A ground-state bootstrap for a spin-½ chain with XIX, YY and Z terms

Each site n ∈ ℤ has a spin ½, with Pauli matrices Xₙ, Yₙ, Zₙ, and

H = Σₙ [−XₙXₙ₊₂ − YₙYₙ₊₁ + Zₙ].

Without a trial state, bound ⟨Zₙ⟩ and the energy per site, e, in every translation-invariant ground state.

Bounds are rounded outwards (lower ones down, upper ones up). Widths and percentages come from the printed bounds.

A ground state is stationary and no local operator A can lower its energy, so ⟨[H, A]⟩ = 0 and ⟨A†[H, A]⟩ ≥ 0. Here

[H, Xₙ] = 2i(Yₙ + Yₙ₋₁Zₙ + ZₙYₙ₊₁),
[H, Yₙ] = 2i(−Xₙ − Xₙ₋₂Zₙ − ZₙXₙ₊₂),
[H, Zₙ] = 2i(−Yₙ₋₁Xₙ − XₙYₙ₊₁ + Xₙ₋₂Yₙ + YₙXₙ₊₂).

A semidefinite program over locally translation-invariant density matrices on four spins gives only ⟨Zₙ⟩ ≥ −1. Each line adds one equation, or the real part of one inequality, rescaled and with its strings translated to the origin. It was picked for its gain and brevity, from up to 12 violated ones tried at that step. Its value at the previous optimum and the program's new bound follow. Any last steps that gained almost nothing are left out.
- A = X₁Y₂: ⟨Z₁ − X₁X₂ + Y₁Y₂ − X₁X₂Z₃ + Y₁Z₂Y₃ − X₁Z₂X₄⟩ = 0 (was −1.00), and now ⟨Zₙ⟩ ≥ −0.881.

Starting afresh from ⟨Zₙ⟩ ≤ 1:
- A = X₁X₂ − iX₁Y₂ − iY₁X₂: ⟨5Z₁ + X₁X₂ − 3Y₁Y₂ + 2Z₁Z₂ − 2X₁X₃ − Y₁Y₂Z₃ − Z₁Y₂Y₃⟩ ≤ −2 (was 7.00), and now ⟨Zₙ⟩ ≤ 0.324.
- A = 2X₁ − iY₁ − iZ₁Y₂: ⟨7Z₁ − X₁X₂ − 11Y₁Y₂ − 6X₁X₃ + 4Y₁Y₃ − X₁X₂Z₃ + Y₁Z₂Y₃ − X₁Z₂X₄⟩ ≤ −8 (was −4.37), and now ⟨Zₙ⟩ ≤ 0.228.
- A = 2X₁ − 2iY₁ − iY₂: ⟨11Z₁ + 2X₁X₂ − 6Y₁Y₂ − 10X₁X₃ + 2X₁X₂Z₃ + 2Y₁Z₂Y₃ + 2X₁Z₂X₄⟩ ≤ −8 (was −3.44), and now ⟨Zₙ⟩ ≤ 0.173.
- A = 2X₁X₂ − iX₁Y₂ − iY₁X₂: ⟨8Z₁ + X₁X₂ − 6Y₁Y₂ + 4Z₁Z₂ − 2X₁X₃ − 2Y₁Y₂Z₃ − 2Z₁Y₂Y₃⟩ ≤ −4 (was −2.87), and now ⟨Zₙ⟩ ≤ 0.146.

Starting afresh from e ≤ 1.701:
- A = Z₁ + iX₁Y₂: ⟨Z₁ − 2Y₁Y₂ − 2X₁X₃ + Y₁Y₃⟩ ≤ −1 (was 3.68), and now e ≤ 0.201.
- A = 2X₁X₂ − iX₁Y₂ − Z₁Z₂: ⟨11Z₁ − X₁X₂ − 11Y₁Y₂ + 4Z₁Z₂ − 6X₁X₃ − 8Y₁Y₃ − 4Y₁Y₂Z₃ − Y₁Z₂Y₃ + Z₁X₂X₃ + X₁Z₃X₄⟩ ≤ −4 (was 13.09), and now e ≤ −0.264.
- A = X₁ − iY₁: ⟨Z₁ − Y₁Y₂ − X₁X₃⟩ ≤ −1 (was −0.26), and now e ≤ −0.999.

The state may be averaged over complex conjugation and over the Pauli strings that commute with H, which settles many equations. With the remaining ones that fit the window (for single strings A within it), and the inequalities of all A on k adjacent spins, the bounds are as follows. Widths are those of e, relative to the estimate |e| ≈ 1.41897 from the trial state below.

spins | k | equations | ⟨Zₙ⟩ | e | width / |e| | time
3 | 1 | 0 | −1 to 0.334 | −1.674 to −0.999 | 48% | 0.07 s
4 | 2 | 2 | −0.880 to −0.034 | −1.557 to −1.057 | 35% | 0.1 s
5 | 3 | 12 | −0.802 to −0.233 | −1.492 to −1.200 | 21% | 0.7 s
6 | 3 | 56 | −0.784 to −0.282 | −1.481 to −1.215 | 19% | 8 s

A matrix-product state of bond dimension 32 has ⟨Zₙ⟩ = −0.5848 and proves e ≤ −1.41897. On six spins:

conditions | ⟨Zₙ⟩
equations only | −0.789 to 0.688
equations, k = 1 | −0.789 to 0.143
equations, k = 2 | −0.789 to −0.197
equations, k = 3 | −0.784 to −0.282
e ≤ −1.41897 only | −0.799 to −0.234
equations, k = 3, e ≤ −1.41897 | −0.669 to −0.311

On six spins positivity alone gives e ≥ −1.481, and commutators add nothing to these digits. Without a trial state, the best bounds are −0.784 ≤ ⟨Zₙ⟩ ≤ −0.282 and −1.481 ≤ e ≤ −1.215. They come from the first table's row for six spins. The programs' certificates are not printed.